Ground state of 19 particles with the Riesz repulsion 1/r² in a 2D quartic trap

19 identical classical particles move in 2 dimensions, each with the energy U = ρ⁴/4 at distance ρ from the centre. Each of the 171 pairs adds v = 1/r², with r the straight-line distance. Enclose the lowest energy E₀ over all configurations.

Bounds, including the cost of any other n, are rounded outwards (lower ones down, upper ones up). Gaps come from the printed bounds.

The tangent in r² at r = 2.08 gives v ≥ 0.46227 − 0.053426r² (rounded outwards). As Σ_pairs r² ≤ 19 Σρ², each particle is left with U − 1.015094ρ² ≥ −1.0305, and E₀ ≥ 59.4. A regular 19-gon at ρ = 1.76 has the distances 0.579, 1.143, 1.675, 2.162, 2.59, 2.947, 3.224, 3.412, 3.508. Unrounded, they give v = 2.979, 0.7655, 0.3563, 0.2139, 0.1491, 0.1152, 0.09624, 0.08588, 0.08126, with U = 2.39878, so E₀ ≤ 137.6.

The best of 600 numerical descents (6 mirror lines), with its particles grouped by ρ, and with distances and energies from the unrounded positions:
particles | ρ | azimuths φ (°) | nearest r | ΣU | Σv within
1 | 0 | – | 0.995 | 0 | 0
6 | 0.995 | 30 90 150 210 270 330 | 0.886 | 1.4713 | 8.8350
12 | 1.77 to 1.88 | 0 30 60 90 120 150 180 210 240 270 300 330 | 0.89 to 0.95 | 33.6321 | 21.2632
Pairs between rows add 6.0583 (1 with 2), 3.6024 (1 with 3), 30.4479 (2 with 3). The total, verified and rounded up, gives E₀ ≤ 105.311.

Let K(x, x′) = Σ_m K_m(ρ, ρ′) cos m(φ − φ′). If each K_m is a positive semidefinite form in a few functions of ρ, then Σ_ij K, with i = j included, is a sum of squares. Subtracting it and sharing the one-body terms among the pairs gives E₀ ≥ 171 min [v − 2K(x, x′) + W(x) + W(x′)] with W = [U − K(x, x)]/18. With functions adapted to the trial configuration above, a semidefinite program picks K at sampled positions, and the minimum is then bounded rigorously on small cells, and far out by the growth of U. Its dual, the relaxed optimum, is a pair distribution that no configuration need have. The table gives its (uncertified) particle count and mean ρ in zones cut midway between the rows above. Gaps are relative to 19a|v′(a)| = 48.4, with a = 0.886 the median nearest distance.
functions for m = 0, 1, … | relaxed optimum | lower bound | gap | seconds
3 2 1 1 | 1 at 0.34, 3.1 at 1.04, 14.9 at 1.63 | 85.7 | 41% | 4.3
4 2 2 2 1 1 1 | 1.8 at 0.33, 2.11 at 1.02, 15.09 at 1.64 | 94.7 | 22% | 5.5
5 4 3 3 3 2 2 1 1 1 | 0.37 at 0.47, 5.83 at 0.89, 12.8 at 1.79 | 104.02 | 2.7% | 6.9
7 6 5 5 4 4 3 3 3 2 2 1 1 1 1 | 1 at 0.03, 6.1 at 1.01, 11.9 at 1.83 | 105.230 | 0.17% | 16
10 8 7 7 6 6 6 5 5 4 4 4 3 3 2 2 2 1 1 1 | 1 at ≈0, 6 at 1, 12 at 1.83 | 105.257 | 0.11% | 20

A harmonic costs nothing on a thin ring where its own sum vanishes. On the trial's largest row, the unrounded angles give Σ_ij cos m(φ − φ′) = 0, 0, 0, 0, 0, 0, 0, 0, 0, 0, 0, 144, 0, 0 for m = 1 to 14. Most of the best kernel's gap of 0.054 is lost in passing from sampled positions to whole cells.

The number n of particles with ρ < 0.5 is 1 in the trial and 1 in the best kernel's relaxed optimum. Once n is fixed, pairs with two, one or no particles there can have separate minima. For n = 1 a new kernel gives 18 × 0.62501 + 153 × 0.614425 ≥ 105.257. One more kernel is made for n = 0 and one for n = 2 to 19 together (80 s in all), and each n takes the best bound from any kernel, the earlier ones included:
n | E, at least
0 | 105.759
1 | 105.257
2 | 105.853
3 | 106.451
4 to 19 | 107.012
Every ground state thus has n = 1, and any other n costs at least 0.44 more. In all, 105.257 ≤ E₀ ≤ 105.311, a gap of 0.11% against the tangent's 95%.